Casimir inequalities for the spin-(1, ½, ½) Heisenberg bond-alternating diamond chain

Each cell n ∈ ℤ has spins aₙ, bₙ and cₙ of lengths 1, ½ and ½ (ħ = 1), and

H = Σₙ [4 (aₙ·bₙ + aₙ·cₙ) + 3 (bₙ·aₙ₊₁ + cₙ·aₙ₊₁) + bₙ·cₙ].

Bound the ground-state energy per cell, e, in exact rationals by adding angular momenta.

Bounds and percentage ranges are rounded outwards (lower ends down, upper ends up). The gap and percentages come from the printed bounds.

Averaged over n, let x = ⟨aₙ·bₙ + aₙ·cₙ⟩/2, y = ⟨bₙ·aₙ₊₁ + cₙ·aₙ₊₁⟩/2 and z = ⟨bₙ·cₙ⟩, so that e = 8x + 6y + z. A block here is two groups of spins, with one coupling inside each and one between them. The pairs in a group of total length A add up to [A(A + 1) − Σs(s + 1)]/2, and groups of lengths A ≥ B have a scalar product in [−B(A + 1), AB]. A block's lowest level, averaged over its images under the lattice's symmetries, is a linear inequality on the means, and a linear program combines these.

Single bonds give x ≥ −1, y ≥ −1 and z ≥ −3/4, so e ≥ −8 − 6 − 3/4 = −59/4 = −14.75.

Blocks of three spins:
- b₁·(a₁ + a₂) ≥ −½×(2 + 1), so x + y ≥ −3/2 (the last optimum had −2).
- With b₁ + c₁ of length 0 or 1, a₁·(b₁ + c₁) + 2 b₁·c₁ is at least 0 − 3/2 = −3/2 or −2 + 1/2 = −3/2, so x + z ≥ −3/4 (was −7/4).
Then e = x + 6(x + y) + (x + z) ≥ −1 − 9 − 3/4 = −43/4 = −10.75. An optimal point is x = −1, y = −1/2, z = 1/4. Such blocks of four, five or six gain nothing in x, y and z alone.

All two-group blocks of up to six among seven consecutive spins (ordered a₁, b₁, c₁, a₂, …), with 11 unknowns, stay at −43/4.

From above, take products of blocks in which two groups at full length are coupled to their least total spin. The projection theorem gives the moments, and a bond between blocks has their product. Periods of 1, 2 and 3 cells were searched.
- Single spins, repeated every cell: point a₁ up and b₁, c₁ down. Then x = −1/2, y = −1/2 and z = 1/4, so e ≤ −27/4 = −6.75.
- Pairs: nothing lower was found.
- Up to five spins, repeated every three cells: couple a₁ + a₂ (spin 2) with b₁ + c₁ (spin 1) to total spin 1, pointing up, so that, for example, ⟨a₁·b₁⟩ = −3/4, ⟨aᶻ₁⟩ = 3/4 and ⟨bᶻ₁⟩ = −1/4; couple b₂ + c₂ + b₃ + c₃ (spin 2) with a₃ to total spin 1, pointing down, so that, for example, ⟨b₂·a₃⟩ = −3/4, ⟨bᶻ₂⟩ = −3/8 and ⟨aᶻ₃⟩ = 1/2. Then x = (−4×3/4 − 2×9/32)/6 = −19/32, y = (−4×3/4 − 2×9/32)/6 = −19/32 and z = 1/4, so e ≤ −129/16 = −8.0625.

Numerically, weighted clusters of 10 spins certify e ≥ −9.739 (0.4 s for the best cluster tried), and a matrix-product state of bond dimension 32 certifies e ≤ −9.610 (0.9 s). The gap between the rational bounds −43/4 and −129/16 is 2.69, about 28% of |e| ≈ 9.610. By the numerical bounds, the rational lower bound's own error is 37 to 43% of that gap.

The matrix-product state has x = −0.7495, y = −0.6441 and z = 0.2500 (uncertified). Its excess over −43/4 is the sum of each inequality's slack times its multiplier:

inequality | slack | multiplier | product
x ≥ −1 | 0.2505 | 1 | 0.2505
x + y ≥ −3/2 | 0.1064 | 6 | 0.6384
x + z ≥ −3/4 | 0.2505 | 1 | 0.2505

These products, from the rounded means, add up to 1.1394.

With coupling J on the z bonds, e = 8x + 6y + Jz. Other blocks then matter too:
- With b₁ + c₁ of length 0 or 1, (a₁ + a₂)·(b₁ + c₁) + 3 b₁·c₁ is at least 0 − 9/4 = −9/4 or −3 + 3/4 = −9/4, so 2x + 2y + 3z ≥ −9/4.
- With b₁ + c₁ of length 0 or 1, a₂·(b₁ + c₁) + 2 b₁·c₁ is at least 0 − 3/2 = −3/2 or −2 + 1/2 = −3/2, so y + z ≥ −3/4.

J | optimal x, y, z | e ≥
0 to 11 | −1, −1/2, 1/4 | −11 + (1/4)J
11 to 16 | 0, 0, −3/4 | −(3/4)J